A Jastrow factor for the transverse-field Ising model on a tree of eight sites

Each site has a spin ½ with Pauli matrices X, Y, Z, and a string is a product of these. Enclose the lowest eigenvalue E₀ of
  (a) H = 2Z₁Z₂ + 4Z₂Z₃ + 4Z₃Z₄ + 4Z₃Z₅ + 4Z₅Z₆ + 4Z₅Z₇ + 2Z₇Z₈ − X₁ − 2X₂ − 2X₃ − X₄ − 2X₅ − X₆ − 2X₇ − X₈
  (b) H = −2Z₁Z₂ + Z₂Z₃ + Z₃Z₄ + Z₃Z₅ + Z₅Z₆ + Z₅Z₇ − 2Z₇Z₈ − 2X₁ − 4X₂ − 2X₃ − 4X₄ − 2X₅ − 4X₆ − 4X₇ − 2X₈

Bounds are rounded outwards (lower ones down, upper ones up). Percentages come from the rounded numbers as printed.

(a) Call a bond broken if its ZZ term is positive, and let ψ be the product of a factor x for each broken bond. No off-diagonal element of H is positive, so the least value of Hψ/ψ is a lower bound (Barta). Flipping a spin multiplies ψ by x for each of its bonds that breaks, and by 1/x for each that heals. Divide the size of each ZZ coupling into shares for its first and second site. Then Hψ/ψ is a sum over sites of a field term, the coefficient of X times those factors, and a bond term, the shares of the broken bonds minus those of the others. Each site can be minimized separately. Take
bond | x | shares of its two sites
1–2 | 2/5 | 1, 1
2–3 | 3/5 | 11/4, 5/4
3–4 | 1/3 | 11/4, 5/4
3–5 | 4/5 | 2, 2
5–6 | 1/3 | 11/4, 5/4
5–7 | 3/5 | 5/4, 11/4
7–8 | 2/5 | 1, 1
Each line names a site's bonds, and gives its field term plus its bond term for every pattern, in binary order with 1 for broken (00, 01, 10, 11 for two bonds):
  sites 1 (1–2) and 8 (7–8), x = (2/5), shares (1): −2/5 − 1, −5/2 + 1; least −3/2
  site 2 (1–2, 2–3), x = (2/5, 3/5), shares (1, 11/4): −12/25 − 15/4, −4/3 + 7/4, −3 − 7/4, −25/3 + 15/4; least −19/4
  site 3 (2–3, 3–4, 3–5), x = (3/5, 1/3, 4/5), shares (5/4, 11/4, 2): −8/25 − 6, −1/2 − 2, −72/25 − 1/2, −9/2 + 7/2, −8/9 − 7/2, −25/18 + 1/2, −8 + 2, −25/2 + 6; least −13/2
  sites 4 (3–4) and 6 (5–6), x = (1/3), shares (5/4): −1/3 − 5/4, −3 + 5/4; least −7/4
  site 5 (3–5, 5–6, 5–7), x = (4/5, 1/3, 3/5), shares (2, 11/4, 5/4): −8/25 − 6, −8/9 − 7/2, −72/25 − 1/2, −8 + 2, −1/2 − 2, −25/18 + 1/2, −9/2 + 7/2, −25/2 + 6; least −13/2
  site 7 (5–7, 7–8), x = (3/5, 2/5), shares (11/4, 1): −12/25 − 15/4, −3 − 7/4, −4/3 + 7/4, −25/3 + 15/4; least −19/4
So E₀ ≥ −3/2 − 19/4 − 13/2 − 7/4 − 13/2 − 7/4 − 19/4 − 3/2 = −29.

For an upper bound, take these blocks side by side (unnormalized, with Z = 1 on ↑):
  4|↑⟩ + |↓⟩ on site 1, with ⟨X₁⟩ = 8/17, ⟨Z₁⟩ = 15/17
  |↑↑↓⟩ + |↓↑↑⟩ + 7|↓↑↓⟩ + |↓↓↓⟩ on sites 2, 3 and 4, with ⟨X₂⟩ = ⟨X₃⟩ = ⟨X₄⟩ = 7/26, ⟨Z₂⟩ = −25/26, ⟨Z₃⟩ = 25/26, ⟨Z₂Z₃⟩ = ⟨Z₃Z₄⟩ = −12/13
  |↑↑↑⟩ + 7|↓↑↑⟩ + |↓↑↓⟩ + |↓↓↑⟩ on sites 5, 6 and 7, with ⟨X₅⟩ = ⟨X₆⟩ = ⟨X₇⟩ = 7/26, ⟨Z₅⟩ = −25/26, ⟨Z₇⟩ = 25/26, ⟨Z₅Z₆⟩ = ⟨Z₅Z₇⟩ = −12/13
  |↑⟩ + 4|↓⟩ on site 8, with ⟨X₈⟩ = 8/17, ⟨Z₈⟩ = −15/17
A term's mean is the product of its parts' means in the blocks. This gives ⟨H⟩ = 2·(15/17)·(−25/26) + 4·(−12/13) + 4·(−12/13) + 4·(25/26)·(−25/26) + 4·(−12/13) + 4·(−12/13) + 2·(25/26)·(−15/17) − 8/17 − 2·(7/26) − 2·(7/26) − 7/26 − 2·(7/26) − 7/26 − 2·(7/26) − 8/17 ≤ −25.4946.

Hence −29 ≤ E₀ ≤ −25.4946, a gap of 14% of the trial energy's depth below the spectrum's mean (at 0). Numerically (uncertified) E₀ ≈ −25.7671, so the lower bound has 92% of the slack.

(b) Take
bond | x | shares of its two sites
1–2 | 2/3 | 3/4, 5/4
2–3 | 7/8 | 3/4, 1/4
3–4 | 4/5 | 1/4, 3/4
3–5 | 4/5 | 1/2, 1/2
5–6 | 4/5 | 1/4, 3/4
5–7 | 7/8 | 1/4, 3/4
7–8 | 2/3 | 5/4, 3/4
The site terms are
  sites 1 (1–2) and 8 (7–8), x = (2/3), shares (3/4): −4/3 − 3/4, −3 + 3/4; least −9/4
  site 2 (1–2, 2–3), x = (2/3, 7/8), shares (5/4, 3/4): −7/3 − 2, −64/21 − 1/2, −21/4 + 1/2, −48/7 + 2; least −34/7
  site 3 (2–3, 3–4, 3–5), x = (7/8, 4/5, 4/5), shares (1/4, 1/4, 1/2): −28/25 − 1, −7/4, −7/4 − 1/2, −175/64 + 1/2, −256/175 − 1/2, −16/7 + 1/2, −16/7, −25/7 + 1; least −18/7
  sites 4 (3–4) and 6 (5–6), x = (4/5), shares (3/4): −16/5 − 3/4, −5 + 3/4; least −17/4
  site 5 (3–5, 5–6, 5–7), x = (4/5, 4/5, 7/8), shares (1/2, 1/4, 1/4): −28/25 − 1, −256/175 − 1/2, −7/4 − 1/2, −16/7, −7/4, −16/7 + 1/2, −175/64 + 1/2, −25/7 + 1; least −18/7
  site 7 (5–7, 7–8), x = (7/8, 2/3), shares (3/4, 5/4): −7/3 − 2, −21/4 + 1/2, −64/21 − 1/2, −48/7 + 2; least −34/7
So E₀ ≥ −9/4 − 34/7 − 18/7 − 17/4 − 18/7 − 17/4 − 34/7 − 9/4 = −195/7 ≥ −27.8572.

For an upper bound, take these blocks side by side:
  3|↑↑⟩ + 2|↑↓⟩ + 2|↓↑⟩ + 3|↓↓⟩ on sites 1 and 2, with ⟨X₁⟩ = ⟨X₂⟩ = 12/13, ⟨Z₂⟩ = 0, ⟨Z₁Z₂⟩ = 5/13
  4|↑↑⟩ + 5|↑↓⟩ + 5|↓↑⟩ + 4|↓↓⟩ on sites 3 and 4, with ⟨X₃⟩ = ⟨X₄⟩ = 40/41, ⟨Z₃⟩ = 0, ⟨Z₃Z₄⟩ = −9/41
  4|↑↑⟩ + 5|↑↓⟩ + 5|↓↑⟩ + 4|↓↓⟩ on sites 5 and 6, with ⟨X₅⟩ = ⟨X₆⟩ = 40/41, ⟨Z₅⟩ = 0, ⟨Z₅Z₆⟩ = −9/41
  3|↑↑⟩ + 2|↑↓⟩ + 2|↓↑⟩ + 3|↓↓⟩ on sites 7 and 8, with ⟨X₇⟩ = ⟨X₈⟩ = 12/13, ⟨Z₇⟩ = 0, ⟨Z₇Z₈⟩ = 5/13
This gives ⟨H⟩ = −2·(5/13) − 9/41 − 9/41 − 2·(5/13) − 2·(12/13) − 4·(12/13) − 2·(40/41) − 4·(40/41) − 2·(40/41) − 4·(40/41) − 4·(12/13) − 2·(12/13) ≤ −24.7617.

Hence −27.8572 ≤ E₀ ≤ −24.7617, a gap of 13% of the trial energy's depth below the spectrum's mean (at 0). Numerically E₀ ≈ −25.1285, so the lower bound has 88% of the slack.